Bounds from closed walks for the attractive Hubbard model on a two-dimensional net with four-rings, 8-rings and four sites per cell at n = 1

Spin-½ electrons move on an infinite two-dimensional lattice with sites A, B, C and D in each cell. Each cell's bonds, with the far end's cell offset in brackets, are of four types:
  α: A–C, A–D
  β: B–C, B–D
  γ: C–D(0,1)
  δ: B–B(1,1)
Coordination numbers are 2 for A, 4 for B, and 3 for C and D.

  H = −Σ_bonds t T_ij + Σ_sites U d_i,

with T_ij = Σ_σ (c†_iσ c_jσ + h.c.), n_i = n_i↑ + n_i↓ and d_i = n_i↑ n_i↓. Here t = 1 and U = −4. There is n = 1 electron per site, and e is the ground-state energy per site. What do closed walks prove about e and ⟨d⟩?

Bounds are rounded outwards (lower ones down, upper ones up). Gaps come from the printed bounds, as does the percentage after “at least”, which is rounded down.

The Langer–Mattis bound. The lattice is bipartite, so averaging over particle–hole conjugation makes every ⟨n_iσ⟩ = ½. Then b_iσ = (2n_i,−σ − 1)c_iσ has {b, b†} = 1 and ⟨{c, b†}⟩ = 0, so c and b obey Pauli's principle as two orbitals would. Since d = (c†b + b†c)/4 + n_σ/2, H is quadratic in them apart from U/4 per site, and a level ε of the hopping matrix gives the block [[ε, −0.5], [−0.5, 0]] for each spin. Filling the negative levels gives
  e ≥ −1 − avg √(ε² + 1),
where avg is the mean over that matrix's spectrum. The Fermi sea in a staggered potential ±Δ, averaged over its sign, has ⟨d_i⟩ = ¼ + m_i², m_i being its staggered shift of ⟨n_i↑⟩. With |U|m² ≥ 2Δm − Δ²/|U|,
  e ≤ −1 + Δ²/4 − avg √(ε² + Δ²).

At wave vector k the levels solve ε⁴ + (2 cos(k₁ + k₂))ε³ − 5ε² + (4 cos k₂ − 6 cos(k₁ + k₂))ε + 2 cos k₁ + 2 cos(k₁ + 2k₂) = 0. Let w count the walks of j steps to each site. Then Σw², averaged over the start, is M_2j = avg ε^2j.
  From A, by j:
    1: 1 on C, D. Σw² = 2.
    2: 2 on A, B; 1 on C(0,−1), D(0,1). Σw² = 10.
    3: 5 on C, D; 2 on B(−1,−1), B(1,1); 1 on A(0,−1), B(0,−1), A(0,1), B(0,1). Σw² = 62.
    4: 14 on B; 10 on A; 7 on C(0,−1), D(0,1); 2 on B(−2,−2), C(−1,−1), D(−1,−1), D(0,−1), C(0,1), C(1,1), D(1,1), B(2,2); 1 on B(−1,−2), B(−1,0), B(1,0), B(1,2). Σw² = 430.
    5: 31 on C, D; 20 on B(−1,−1), B(1,1); 11 on B(0,−1), B(0,1); 9 on A(0,−1), A(0,1); 4 on A(−1,−1), A(1,1); 3 on 4 sites; 2 on 8 sites; 1 on 8 sites. Σw² = 3234.
  From B, by j:
    1: 1 on B(−1,−1), C, D, B(1,1). Σw² = 4.
    2: 4 on B; 2 on A; 1 on B(−2,−2), C(−1,−1), D(−1,−1), C(0,−1), D(0,1), C(1,1), D(1,1), B(2,2). Σw² = 28.
    3: 7 on B(−1,−1), C, D, B(1,1); 2 on A(−1,−1), A(1,1); 1 on B(−3,−3), C(−2,−2), D(−2,−2), C(−1,−2), D(−1,0), A(0,−1), B(0,−1), A(0,1), B(0,1), C(1,0), D(1,2), C(2,2), D(2,2), B(3,3). Σw² = 218.
    4: 28 on B; 14 on A; 10 on 6 sites; 9 on C(0,−1), D(0,1); 2 on 8 sites; 1 on 14 sites. Σw² = 1788.
    5: 58 on B(−1,−1), B(1,1); 51 on C, D; 20 on A(−1,−1), A(1,1); 15 on B(0,−1), B(0,1); 13 on 10 sites; 11 on A(0,−1), A(0,1); 3 on 8 sites; 2 on 4 sites; 1 on 14 sites. Σw² = 15214.
  From C (and likewise D), by j:
    1: 1 on A, B, D(0,1). Σw² = 3.
    2: 3 on C; 2 on D; 1 on B(−1,−1), A(0,1), B(0,1), B(1,1). Σw² = 17.
    3: 7 on B; 5 on A, D(0,1); 2 on C(0,−1), C(0,1); 1 on B(−2,−2), C(−1,−1), D(−1,−1), B(−1,0), C(1,1), D(1,1), B(1,2), B(2,2). Σw² = 115.
    4: 17 on C; 14 on D; 10 on B(−1,−1), B(1,1); 9 on B(0,1); 7 on A(0,1); 2 on 7 sites; 1 on 12 sites. Σw² = 855.
    5: 51 on B; 33 on D(0,1); 31 on A; 18 on C(0,−1), C(0,1); 14 on C(−1,−1), C(1,1); 13 on 6 sites; 4 on D(0,−1); 3 on 4 sites; 2 on 6 sites; 1 on 16 sites. Σw² = 6797.
Carried on to j = 6, this gives M_2 = (2 + 4 + 2 × 3)/4 = 3, M_4 = (10 + 28 + 2 × 17)/4 = 18, M_6 = (62 + 218 + 2 × 115)/4 = 127.5, M_8 = (430 + 1788 + 2 × 855)/4 = 982, M_10 = 8010.5 and M_12 = 68185.5.

In x = ε², the square root has negative even derivatives and positive odd ones. So Gauss's quadrature overestimates its mean, and Radau's, with an extra node at x = 0, underestimates it.
  One Gauss node, at M_2: e ≥ −1 − √(3 + 1) ≥ −3.0000.
  One Radau node, at M_4/M_2 = 6 with weight M_2²/M_4 = 0.5, and Δ = 1.5: −1 + 0.5625 − (0.5) × 1.5 − (0.5)√(6 + 2.25) gives e ≤ −2.6236.
More nodes are zeros of the orthogonal polynomials P_(j+1) = εP_j − a_j P_(j−1), with a_j = 3, 3, 13/6, 77/26, 3943/1287, ≈2.0597. Numbers marked ≈ are rounded from exact fractions, which the later steps use. An equation with ≈ has rounded coefficients, and the nodes solve the exact one. Each sum is of weight × square root, and its bound is certified from unrounded values.
  Gauss, to M_6: 6x² − 49x + 39 = 0 at 0.89372 and 7.27294; 0.66982 × 1.37612 + 0.33018 × 2.87627 ≈ 1.87144, so e ≥ −2.8715.
  Radau, to M_8, Δ = 1.47: 78x² − 868x + 1893 = 0 at 2.97760 and 8.15061; 0.36609 × 1.47000 + 0.41886 × 2.26683 + 0.21505 × 3.21115 ≈ 2.17819, so e ≤ −2.6379.
  Gauss, to M_10: 594x³ − 8430x² + 29278x − 11829 = 0 at 0.46398, 4.81604 and 8.91190; 0.53681 × 1.20995 + 0.33619 × 2.41165 + 0.12700 × 3.14832 ≈ 1.86012, so e ≥ −2.8602.
  Radau, to M_12, Δ = 1.46: x³ − 16.252x² + 72.211x − 69.902 ≈ 0 at 1.33752, 5.62812 and 9.28602; 0.26179 × 1.46000 + 0.34713 × 1.86256 + 0.29959 × 2.78563 + 0.09149 × 3.37900 ≈ 2.17246, so e ≤ −2.6395.
Walks of 16 steps give −2.8587 ≤ e ≤ −2.6396, and of 24 or 32 steps give −2.8583 ≤ e ≤ −2.6397, in <0.1 s. By Radau's rule the lower formula is at most −2.8582.

Anderson's bound instead spreads one cell of H − μN over equivalent terms of an operator h on the sites A00 B00 C00 D00 D01 B11, numbered from 1, and takes its lowest level over all particle numbers. Sites are named by position, so B10 is site B of cell (1,0). The best weights, at μ = −2, round to
  h = −1.45 T_13 − 0.55 T_14 − 1.3 T_23 − 0.7 T_24 − T_35 − T_26 − 4 d_1 − 4.01 d_2 + 0.01 d_6 − 6.75 d_3 − 0.72 d_4 − 0.53 d_5 + 2 n_1 + 2 n_2 + 3.38 n_3 + 0.36 n_4 + 0.26 n_5.
With 0, 1, 2, … electrons the lowest levels are about 0.00, −0.76, −2.55, −2.94, −3.65, −3.61, −3.929, −3.61, −3.65, −2.95, −2.55, −0.76, 0.00. The proved minimum gives e ≥ [−3.9295 − 2 × 4]/4 ≥ −2.9824.
Below, U varies, and the best bounds' gap is relative to U/2 minus the upper bound.
U | Langer–Mattis | cluster | upper bound | gap
−1 | −1.7421 | −2.0170 | −1.6928 | 4.1%
−2 | −2.0847 | −2.3104 | −1.9623 | 13%
−4 | −2.8583 | −2.9824 | −2.6397 | 34%
−8 | −4.5887 | −4.5984 | −4.3583 | 64%
−16 | −8.3459 | −8.3126 | −8.1853 | 69%
The cluster is better at U = −16. At large |U| the two formulas tend to U/2 − 6/|U| and U/2 − 3/|U|.

At U = −4, a matrix-product state of bond dimension 120 on independent strips improves the upper bound to −2.6674, so at least 12% of the gap between the two 32-step bounds lies on the upper side. Thus −2.8583 ≤ e ≤ −2.6674. The lower bound comes from walks of 32 steps, by a separate certificate that is not shown. Since e is concave in U with slope ⟨d⟩, the chord to U = −1 gives ⟨d⟩ ≥ (−1.7421 + 2.6674)/3 ≥ 0.308, and that to U = −16 gives ⟨d⟩ ≤ (−2.6674 + 8.3126)/12 ≤ 0.471. Uncertified, the lower formula's slope is 0.407, and the best trial state has 0.394.